Temple's bound for H₈⁷⁺ as an uneven chain

Nuclei 1–8, each of charge 1, are fixed on the z axis at 0, 1, 2, 3.5, 4.5, 6, 7 and 8. An electron in ℝ³, at distances r₁, …, r₈ from them, has H = −½Δ − 1/r₁ − … − 1/r₈ in atomic units. We enclose its ground energy E from a trial function's mean ⟨H⟩ and variance σ².

Bounds are rounded outwards (lower ones down, upper ones up), and gaps come from the printed numbers. Each basis's ⟨H⟩ and Eckart's numerator are rounded up, and ρ and Eckart's denominator down.

The point group D∞h makes the sites within {1,8}, {2,7}, {3,6} and {4,5} equivalent. The distances, which the sums use unrounded, are
site | to 1 | to 2 | to 3 | to 4 | to 5 | to 6 | to 7 | to 8 | others' charge/distance, summed | ⟨H⟩ in its 1s orbital
1 | 0 | 1 | 2 | 3.5 | 4.5 | 6 | 7 | 8 | 2.44 | −2.64
2 | 1 | 0 | 1 | 2.5 | 3.5 | 5 | 6 | 7 | 3.20 | −3.14
3 | 2 | 1 | 0 | 1.5 | 2.5 | 4 | 5 | 6 | 3.18 | −3.29
4 | 3.5 | 2.5 | 1.5 | 0 | 1 | 2.5 | 3.5 | 4.5 | 3.26 | −3.39

The ground state has no node, so the group leaves it unchanged, and all trial functions below are invariant too. If ρ is at most the next level of that symmetry, then ⟨(H−E)(H−ρ)⟩ ≥ 0, so E ≥ ⟨H⟩ − σ²/(ρ − ⟨H⟩) once ⟨H⟩ < ρ. Birman–Schwinger with N Sturmian shells on each of the 8 sites and a bounded tail certifies these floors under the first three such levels:
N | lowest | second | third | time
2 | −6.18 | −6.02 | −5.70 | 60 ms
4 | −4.33 | −4.05 | −3.45 | 40 ms
6 | −3.92 | −3.61 | −2.86 | 60 ms
8 | −3.82 | −3.46 | −2.64 | 70 ms
12 | −3.79 | −3.38 | −2.50 | 0.2 s
20 | −3.775 | −3.360 | −2.468 | 2.1 s
So take ρ = −3.36.

As a first trial function u, add up
e^(−2rᵢ²) for i = 1,8;
4e^(−2rᵢ²) for i = 2,7;
e^(−0.25rᵢ²) + 7e^(−2rᵢ²) for i = 3,6;
2e^(−0.25rᵢ²) + 10e^(−2rᵢ²) for i = 4,5.
With T = −½Δ and V = T − H, normalized u has ⟨T⟩ = 0.905, ⟨V⟩ = 4.598, ‖Tu‖² = 2.85, 2⟨Tu,Vu⟩ = 11.84 and ⟨V²⟩ = 23.67. So ⟨H⟩ is in [−3.693, −3.692] and σ² = ‖Hu‖² − ⟨H⟩² ≈ 2.85 − 11.84 + 23.67 − 13.64, from unrounded integrals, is at most 1.05, which gives E ≥ −3.693 − 1.05/0.332 ≥ −6.86.

Now give each site Gaussians with exponents 0.05×2.5ʲ, j = 0–31 for s, 1–10 for p, 1–6 for d and 2–4 for f, and keep their combinations of that symmetry; the interval integrals take 44 s. Temple uses the Ritz vector, and Lehmann's bound is Temple's maximized over the basis, which grows in j or in angular momentum, whichever gives the smaller σ². The split is the percentage of σ² within 0.08 of a site, from 0.08 to 0.8, and beyond 0.8 (uncertified).
basis | size | ⟨H⟩ | σ² ≤ | split | Temple | Lehmann | its gap/(−E)
s, j≤3 | 16 | −3.705 | 0.924 | 37/53/10 | −6.39 | −6.20 | 66%
s, j≤6 | 28 | −3.770 | 0.422 | 85/14/1 | −4.80 | −4.71 | 25%
s, j≤10 | 44 | −3.771 | 0.0866 | 87/11/2 | −3.99 | −3.98 | 5.5%
s, j≤15 | 64 | −3.7717 | 0.0189 | 44/47/9 | −3.818 | −3.816 | 1.2%
sp, j≤15 | 104 | −3.7725 | 0.0113 | 71/25/4 | −3.800 | −3.798 | 0.68%
sp, j≤20 | 124 | −3.77252 | 0.00420 | 21/67/12 | −3.7828 | −3.7811 | 0.23%
spd, j≤20 | 148 | −3.77269 | 0.000824 | 97/2/1 | −3.7747 | −3.7747 | 0.053%
spd, j≤25 | 168 | −3.772694 | 0.000103 | 81/13/6 | −3.77295 | −3.77294 | 0.0065%
spd, j≤31 | 192 | −3.7726941 | 2.69×10⁻⁵ | 26/52/22 | −3.772760 | −3.772752 | 0.0015%
spdf, j≤31 | 204 | −3.7726942 | 2.40×10⁻⁵ | 26/52/22 | −3.772753 | −3.772748 | 0.0014%
In the last row Temple's bound is 2.40×10⁻⁵/0.413 ≈ 5.8×10⁻⁵ under ⟨H⟩, and beats the Sturmian floor −3.775.

Raising the top exponent from 4.5×10⁶ to 4.4×10⁸ divides σ² by 8.0 and lifts Temple's bound by 0.0018, while the unrounded ⟨H⟩ moves by less than 10⁻⁹. A missing cusp costs variance in proportion to (charge × ψ)² at the site. The best ψ has |ψ| = 0.085 at {1,8}, |ψ| = 0.24 at {2,7}, |ψ| = 0.35 at {3,6} and |ψ| = 0.54 at {4,5}, which, counting every site, predicts shares of 1%, 12%, 26% and 61% (rounded to total 100%); within 0.08 of the sites, the row spd, j≤20 has 2%, 12%, 25% and 61%.

Leaving out some of the 204 functions moves the two unrounded bounds as follows:
left out | ⟨H⟩ rises by | Lehmann falls by
j>10 | 6.0×10⁻⁶ | 0.18
exponents up to 0.125 | 3.7×10⁻⁶ | 4.8×10⁻⁵
p | 3.9×10⁻⁵ | 0.0029
d | 6.1×10⁻⁵ | 0.0030
f | 1.1×10⁻⁷ | 3.7×10⁻⁶
those on {1,8} | 0.00031 | 0.00052
those on {2,7} | 0.0023 | 0.0015
those on {3,6} | 0.0064 | 0.019
those on {4,5} | 0.039 | 0.019

The second level's floor from N = 4, −4.05, is under E itself and can't serve as ρ. With ρ = −3.61 from N = 6, Temple's last gap would be 0.00015 in place of 5.8×10⁻⁵. Ignoring symmetry, ρ couldn't exceed the first excited level, about −3.570 (uncertified), which would widen the gap at least 2.0-fold. Lehmann's method with two levels under ρ = −2.47 gives E ≥ −3.772712. Its floor for the second level of this symmetry, with the second Ritz value, puts that level in [−3.355714, −3.355674], which is [0.416980, 0.417038] above E. By Eckart's inequality, at most (⟨H⟩ − E)/(ρ − E) ≤ 1.8×10⁻⁵/0.412 ≤ 4.4×10⁻⁵ of the last Ritz vector's squared norm lies outside the true state. Altogether −3.772712 ≤ E ≤ −3.7726942.